Anisotropic two-photon Rabi model with a Kerr term: second level of a sector

A doublet (σz = ±1, σ₊ = σ₋† = |↑⟩⟨↓|) couples to an untruncated oscillator a. In units of a's quantum,
H = a†a + 0.5σz + 0.02a†²a² + 0.2(a²σ₊ + a†²σ₋) + 0.3(a†²σ₊ + a²σ₋).
Enclose the second-lowest eigenvalue E among the states that H connects to |0,↑⟩ (no quanta).

Bounds are rounded outwards (lower ones down, upper ones up). Gaps and percentage errors come from the printed numbers.

a²σ₋ annihilates |0,↑⟩, and a†²σ₋ and a†²σ₊ alternately generate |0,↑⟩, |2,↓⟩, |4,↑⟩, |6,↓⟩, |8,↑⟩, …. In this chain d(n) = ⟨n|H|n⟩ and β(n) = ⟨n−1|H|n⟩², counting sites from 0.
|4j,↑⟩: d(2j) = 4j + 0.5 + 0.02(4j)(4j−1) = 0.32j² + 3.92j + 0.5, β(2j) = 0.09(4j)(4j−1).
|4j+2,↓⟩: d(2j+1) = (4j+2) − 0.5 + 0.02(4j+2)(4j+1) = 0.32j² + 4.24j + 1.54, β(2j+1) = 0.04(4j+2)(4j+1).
Thus d = 0.5, 1.54, 4.74, 6.1, 9.62, 11.3, 15.14, 17.14, … and β = 0, 0.08, 1.08, 1.2, 5.04, 3.6, 11.88, 7.28, ….

For any weight q > 0, a link can lower the energy by at most qψ(n)² + (β/q)ψ(n−1)², by a completed square. So H ≥ diag R, with R(n) = d(n) − q(n) − β(n+1)/q(n+1) and q(0) = 0. For the tail, q(2j) = 0.625(4j) and q(2j+1) = 0.625(4j+2) give
R(2j) = 0.32j² + 3.92j + 0.5 − 0.625(4j) − 0.064(4j+1) = 0.32j² + 1.164j + 0.436,
R(2j+1) = 0.32j² + 4.24j + 1.54 − 0.625(4j+2) − 0.144(4j+3) = 0.32j² + 1.164j − 0.142.
Beyond site 4, R(n) ≥ R(5) = 3.466 ≥ x = 1.297, so there the pivots of H − x, eliminated inwards by p(n) = d(n) − x − β(n+1)/p(n+1), are at least q(n). From q(5) = 6.25, rounding down:
p(4): 8.323 − 3.6/6.25 → 7.747
p(3): 4.803 − 5.04/7.747 → 4.152
p(2): 3.443 − 1.2/4.152 → 3.153
p(1): 0.243 − 1.08/3.153 → −0.1
p(0): −0.797 + 0.08/0.1 → 0.003
With one negative pivot, Sylvester's law of inertia allows at most one level below x, so E ≥ 1.297.

Cutting the chain after site 4 can only raise each level (Ritz). At x = 1.299, rounding up:
p(4): 8.321 → 8.321
p(3): 4.801 − 5.04/8.321 → 4.196
p(2): 3.441 − 1.2/4.196 → 3.156
p(1): 0.241 − 1.08/3.156 → −0.101
p(0): −0.799 + 0.08/0.101 → −0.006
Two are negative, so E < 1.299.

Likewise, with more digits and enough sites to converge, for levels 1 to 3:
level | uncoupled | lower | upper
1 | 0.5 | 0.4078 | 0.4079
2 | 1.54 | 1.2978 | 1.2979
3 | 4.74 | 4.0374 | 4.0375
Levels 1 and 2 stay at least 0.889 apart.

Levels 1 to 3 have the mean spacing D ≈ 1.81. Each row is a separate certificate, whose pivots keep more digits than the worked ones.
last site kept | lower (pivots) | upper (chain cut there) | gap/D | time
1 | 1.21 | 1.62 | 0.23 | 4 ms
2 | 1.295 | 1.322 | 0.015 | 3 ms
3 | 1.2953 | 1.3012 | 0.0033 | 3 ms
5 | 1.297843 | 1.297876 | 1.8e-5 | 3 ms
6 | 1.2978584 | 1.2978596 | 6.6e-7 | 3 ms
8 | 1.2978589267 | 1.2978589297 | 1.7e-9 | 4 ms

The uncertified eigenvector's largest weights are 80.5% on |2,↓⟩, 10.1% on |0,↑⟩ and 8.7% on |4,↑⟩, with ⟨a†a⟩ ≈ 2.00 and ⟨σz⟩ ≈ −0.622. Second-order perturbation theory about site 1 gives 1.54 + 0.08/1.04 − 1.08/3.2 ≈ 1.279, which is too low by 1.0% of D.